Error bounds on the C8–C9 π bond order in pteridine

Pteridine, C₆H₄N₄, has the SMILES c1cnc2ncncc2n1, whose order numbers its heavy atoms. It is held planar, with these (y, z) in Å: C1 (0.58, −2.16), C2 (−0.84, −2.12), N3 (−1.53, −1.00), C4 (−0.80, 0.14), N5 (−1.46, 1.33), C6 (−0.71, 2.41), N7 (0.65, 2.49), C8 (1.30, 1.34), C9 (0.63, 0.10), N10 (1.32, −1.07). Hydrogens lie on the outer bisectors, with C–H = 1.09 Å. Ĥ is the Coulomb Hamiltonian of 8 of its 10 valence π electrons (60 electrons in all are frozen) in 8 orbitals: π₂² π₃² π₄² π₅² of Hartree–Fock (RHF) in 6-31G, and the lowest 4 of the 5 virtual π combinations closest to the STO-3G space. Its rounded integrals define a finite-basis problem, not the continuum one. Energies are in mEh, with totals counted from E(RHF) = −447.092 Eh. The Fock levels are π₂ −548, π₃ −499, π₄ −405 (24% on N7), π₅ −378 (22% on C1), π₆ 83, π₇ 141 (25% on C4), π₈ 208 (21% on C8) and π₉ 300 (20% on C2). Percentages are uncertified weights of orbitals on atoms and, below, of vectors in excitations i → a of the RHF determinant (only the largest are listed).

ψ is the lowest of 1764 ¹A′ states (in Cs), and A is the C8–C9 π bond order, ½(u†v + v†u) summed over spin, for their atomic p_x orbitals u and v. Operators are projected on these states. Atomic orbitals are the valence STO-3G functions, projected on all valence π orbitals, inactive ones included, and Löwdin-orthogonalized. Enclose ⟨A⟩ in ψ from the means E, a and standard deviations σ, Δ of Ĥ, A in trial states φ: configuration interaction truncated by excitation rank. A sharp floor under the second level may be used. Bounds are rounded outwards. Widths are taken from the printed bounds; other table entries, intermediate steps and diagnostics use unrounded values.

As an exception, ratios quoted in the text come from the printed numbers. Bounds on sin θ are rounded up, and the worst-case cos θ down.

The one-electron matrix of A has the rounded eigenvalues −0.35, 0 (×6), 0.376, and the frozen electrons add 0.223. Filling the unrounded ones from either end with 4 pairs gives A₋ = −0.48 ≤ A ≤ A₊ = 0.98. Shell by shell, RHF gives 0.2230 (frozen electrons) − 2×0.0162 (π₂) + 2×0.1032 (π₃) − 2×0.0726 (π₄) + 2×0.1309 (π₅) ≈ 0.514. The determinant's Δ² = 2×0.109² (π₅ → π₆) + 2×0.107² (π₄ → π₈) + 2×0.0843² (π₃ → π₆) + 2×0.0658² (π₃ → π₇) + 2×0.0592² (π₅ → π₇) + 2×0.0588² (π₂ → π₈) + … ≈ 0.341², and its σ² = 260² is 9.6% π₄ π₅ → π₆ π₇, 7.5% π₃ π₄ → π₆ π₈ and 5.7% π₂ π₄ → π₆ π₉. The second ¹A′ level (44% π₅ → π₆), rounded down, is β = 157. A verified Cholesky factorization of Ĥ − β plus a rank-one term proves that only ψ lies below it (this step needs the whole matrix, and is not timed below).

Write ψ = φ cos θ + χ sin θ, with χ ⊥ φ. Any admixture of levels above β adds to the spread of φ's energy, so (Temple, Eckart) tan θ ≤ σ/(β − E), which for CISD is 99.95/(157 + 82.1): at worst, sin θ = 0.3857 and cos θ = 0.9226. If B ⪰ 0 has mean b in φ, Cauchy–Schwarz gives ⟨B⟩ ≥ ⟨ψ|B|φ⟩²/b ≥ (b cos θ − Δ sin θ)²/b for a positive bracket (Weinhold). Here a = 0.505 and Δ = 0.3714. For B = A + 0.48 the bracket is 0.985×0.9226 − 0.3714×0.3857 = 0.766, so ⟨A⟩ ≥ −0.48 + 0.766²/0.985 ≈ 0.11. For B = 0.98 − A the bracket is 0.475×0.9226 − 0.3714×0.3857 = 0.295, so ⟨A⟩ ≤ 0.98 − 0.295²/0.475 ≈ 0.80.

The same steps for each trial state, with the milliseconds taken to find it, give:
φ | dimension | ms | E | σ | a | Δ | sin θ ≤ | lower | upper
RHF | 1 | <0.1 | 0.0 | 260 | 0.514 | 0.341 | 0.856 | −0.44 | A₊
CISD | 153 | 2 | −82.1 | 99.9 | 0.505 | 0.371 | 0.386 | 0.11 | 0.80
CISDT | 569 | 29 | −83.1 | 94.4 | 0.506 | 0.373 | 0.366 | 0.13 | 0.79
CISDTQ | 1195 | 230 | −89.5 | 22.0 | 0.504 | 0.380 | 0.0890 | 0.42 | 0.58
CISDTQ5 | 1611 | 520 | −89.6 | 19.6 | 0.504 | 0.380 | 0.0792 | 0.43 | 0.57
CISDTQ56 | 1747 | 710 | −89.8 | 2.15 | 0.504 | 0.380 | 0.00872 | 0.496 | 0.511

The RHF value, 0.5136, is first excluded by CISDTQ56, and that proves that correlation in this space lowers ⟨A⟩ by 0.002 to 0.018. The width at CISDTQ56 is 150% of 0.0100, the distance from RHF's 0.5136 to the uncertified true 0.5036.

Diagonalization (uncertified) gives E₀ = −89.77 and ⟨A⟩ = 0.5036, and locates the slack. For some of the trial states, the table compares the bound on sin θ that an exact E₀ would allow with the true value, and then shows what the error χ is made of and how much it changes ⟨A⟩:
φ | E − E₀ | Eckart's √((E − E₀)/(β − E₀)) | true sin θ | χ | unsigned cosine of χ and (A − a)φ | linear term, sin 2θ ⟨χ, Aφ⟩ | ⟨A⟩ − a
CISD | 7.6 | 0.18 | 0.086 | 70% quadruples | 0.0067 | −0.00042 | −0.0016
CISDT | 6.6 | 0.17 | 0.078 | 84% quadruples | 0.016 | −0.00092 | −0.0021
CISDTQ | 0.23 | 0.031 | 0.011 | 69% 6-fold excitations | 0.0073 | −6.1×10⁻⁵ | −9.6×10⁻⁵
CISDTQ5 | 0.18 | 0.027 | 0.0093 | 94% 6-fold excitations | 0.011 | −7.9×10⁻⁵ | −0.00011
CISDTQ56 | 0.0015 | 0.0025 | 0.00071 | 74% 8-fold excitations | 0.0013 | −7.0×10⁻⁷ | −9.1×10⁻⁷

At CISDT, the bound on sin θ is 4.7 times the truth: it allows for an error only 247 above E₀, while the root-mean-square excitation is 1220. For CISDT, (A − a)φ is 85% singles and χ mainly quadruples, and taking the two as parallel overstates the linear term 62-fold.

With CISDTQ56's sin θ ≤ 0.00872, the same quantity at some other places is bounded too:
place | range | RHF | a | Δ | lower | upper
C1–C2 | [−0.75, 1] | 0.524 | 0.520 | 0.439 | 0.511 | 0.528
C2–N3 | [−0.69, 1] | 0.773 | 0.730 | 0.377 | 0.723 | 0.737
N3–C4 | [−0.45, 0.98] | 0.525 | 0.512 | 0.374 | 0.505 | 0.519
C4–N5 | [−0.45, 0.98] | 0.518 | 0.506 | 0.374 | 0.499 | 0.513
N5–C6 | [−0.68, 1] | 0.759 | 0.724 | 0.378 | 0.717 | 0.731
C6–N7 | [−0.74, 1] | 0.545 | 0.534 | 0.439 | 0.526 | 0.542
N7–C8 | [−0.71, 1] | 0.758 | 0.720 | 0.385 | 0.712 | 0.727

This proves the order {C8–C9, C4–N5, N3–C4, C1–C2, C6–N7} < {N7–C8, N5–C6, C2–N3}.